Weighted clusters for the mixed-spin (1/2, 1) Heisenberg model on the two-sublattice square-octagon lattice, J = (1, 1)

Spins 1/2 (A sites) and 1 (B sites) sit on the infinite square-octagon lattice (4.8²). Its 2D cell has eight sites (A1 to A4, B1 to B4), and B3(0,−1) is B3 shifted by (0,−1) cells. Each cell's twelve bonds form two symmetry classes:
class 1, J₁ = 1: A1–B3, A1–B4, A2–B1, A2–B2, A3–B1, A3–B2, A4–B3, A4–B4 (making squares)
class 2, J₂ = 1: A1–B1, A2–B3(0,−1), A3–B4(−1,0), A4–B2(1,1) (making dimers)
H = Σ J Sᵢ·Sⱼ counts each bond once, with ħ = 1. Bound the ground-state energy per site, e.

Bounds are rounded outwards (lower ones down, upper ones up), and a tiny safety margin can shift even round values. Gaps and percentages come from the printed numbers.

Let c₁, c₂ be the means of ⟨S·S⟩ over each class. Then e = c₁ + 0.5 c₂. Adding angular momenta shows 2c₁ + c₂ ≥ −2 on a three-arm star (A1, B1, B3, B4). Multiplying by 0.5 gives e ≥ −1.0000.

Any state bounds e from above. These repeat a unit along the given cell vectors, perhaps with commuting or disjoint gates on top, so that interval arithmetic can evaluate them on the infinite lattice.
optimized unit | repeated by | e ≤
eight unentangled spins | (1,0) (0,1) | −0.75 + 10⁻⁶
eight spins with 12 commuting gates exp(−iθSᶻSᶻ), one a bond, in local axes | (1,0) (0,1) | −0.9342
two 12-site clusters | (1,0) (0,3) | −0.9174
two 12-site clusters joined by seven 3-site and one 2-site gate | (1,0) (0,3) | −0.9597

For Anderson's cluster bound, spread one cell's total couplings, 8 for c₁ and 4 for c₂, over the matching terms in a cluster, to make an operator W. Averaged over its symmetry copies, ⟨W⟩ = 8e in the ground state, so e ≥ λ/8 for its lowest eigenvalue λ. The weights can be tuned, and other terms added with weights that cancel over equivalent places, since neither changes that average. These are six of 45 clusters tried with tuned weights, each the best trade-off of bound and simplicity in its size range, except V, picked as a weaker contrast:
I, a class-1 bond with two of its four neighbours: A1, B3, A4, B1
II, A1 with its three neighbours and one further site: A1, B1, B3, B4, A4
III, a class-1 square with its four neighbours: A1, B3, A4, B4, A2(0,1), A3(1,0), B1, B2(1,1)
IV, A1 with its three neighbours and six further sites: A1, B1, B3, B4, A4, B2(1,1), A2(0,1), A3(1,0), B2(1,0), B2(0,1)
V, a class-1 square with two of its four neighbours and four further sites: A1, B3, A4, B4, A2(0,1), A3(1,0), B1(1,0), B1(0,1), B2(1,0), B2(0,1)
VI, A1 with its three neighbours and eight further sites: A1, B1, B3, B4, A4, B2(1,1), A2, A3, A2(0,1), A3(1,0), B2(1,0), B2(0,1)

The table has certified lower bounds on e, with the number of free weights in brackets. The gap is from a row's best bound to the best trial state's energy, relative to that energy's magnitude, 0.9597.
cluster | sites | bonds by class | equal weights | tuned weights | added pair terms | added four-site terms | gap | seconds
I | 4 | 2+1 | −1.2149 | −1.1615 (1) | none free | none free | 21% | <0.1
II | 5 | 4+1 | −1.0582 | −1.0001 (1) | none free | none free | 4.2% | <0.1
III | 8 | 4+4 | −1.0351 | −0.9918 (1) | none free | none free | 3.3% | 0.3
IV | 10 | 6+4 | −1.0321 | −0.9890 (4) | −0.9833 (11) | −0.9833 (59) | 2.5% | 2
V | 10 | 8+2 | −1.0229 | −0.9952 (1) | −0.9862 (3) | none free | 2.8% | 1
VI | 12 | 8+4 | −1.0667 | −0.9885 (5) | −0.9731 (17) | not run | 1.4% | 16
On VI, tuned weights close 73% of the gap from −1.0667 and added pair terms 14%.

Number the sites of IV from 1 to 10. Each row's terms share its weight evenly.
for | terms | equal weight | mean in a ground state of that W | tuned weight
c₁ | 1–3, 1–4 | 8/3 | −0.671 | 3.9
c₁ | 3–5, 4–5 | 8/3 | −0.671 | 3.9
c₁ | 7–10, 8–9 | 8/3 | −0.880 | 0.2
c₂ | 1–2 | 1 | −0.613 | 1.7
c₂ | 3–7, 4–8 | 2 | −0.553 | 0.6
c₂ | 5–6 | 1 | −0.613 | 1.7
Equal weights let c₁ be −0.880 on 7–10 but −0.671 on the equivalent 3–5. Tuning gives these two terms the weights 0.10 and 2.0, and both means become −0.666 in a mixture of the tuned W's lowest states. For total Sᶻ = 2, 3, 4, 5, 6, W's lowest levels are −7.9124, −7.9124, −7.9124, −7.5196, −7.0531, and no other sector goes below the least of them. With these rounded weights, interval Cholesky factorization proves W ≥ −7.9125, so e ≥ −0.9891. The table's −0.9890 comes from a separate certificate, with the weights tuned to seven decimals.

That optimum still tells apart operators that the lattice makes equivalent. Added terms equalize the set below, the best of up to four tried, using two of the seven further free weights.
added terms | mean beforehand | weight
S·S on 2–3, 2–4 | 0.949 | 0.6
S·S on 3–6, 4–6 | 0.949 | 0.6
S·S on 3–10, 4–9 | 0.882 | −1.2
The six earlier weights are now 4, 4, 0, 1.8, 0.3, 1.9. With this rounding, W ≥ −7.8672, so e ≥ −0.9834, a gain of 0.0057. The table's −0.9833 comes from a separate certificate, with all eleven free weights tuned to seven decimals.

The best lower bound is the table's entry for VI with added pair terms, whose certificate isn't printed. So −0.9731 ≤ e ≤ −0.9597, which is 0.2097 to 0.2231 below the unentangled state's −0.75. Quantum Monte Carlo on 800 sites at temperature 1/20 gives an uncertified −0.9623 ± 0.0002, 81% of the way from the lower bound to the upper.
uncertified mean | optimum of cluster VI | best trial state | difference × coefficient in e
c₁ | −0.6554 | −0.6511 | 0.0043
c₂ | −0.6352 | −0.6173 | 0.0090
The last column adds up to 0.0133, which differs from cluster VI's gap of 0.0134 owing to rounding.

Retuning cluster IV, without added terms, at other values of J₂ gives these bounds, beside its uncertified means:
J₂ | e ≥ | c₁ | c₂
0.25 | −0.7897 | −0.74 | −0.38
0.5 | −0.8450 | −0.72 | −0.50
0.75 | −0.9124 | −0.70 | −0.58
1.25 | −1.0732 | −0.64 | −0.70
1.5 | −1.1638 | −0.60 | −0.75
2 | −1.3599 | −0.54 | −0.82
Used as a trial state at another J₂, the original ground state has energy e + (0.5 c₂)(J₂ − 1), which can't be below that row's bound. Since e ≤ −0.9597, J₂ = 2 gives c₂ ≥ (−1.3599 + 0.9597)/0.5 ≥ −0.801 and J₂ = 0.5 gives c₂ ≤ (−0.8450 + 0.9597)/(−0.25) ≤ −0.458.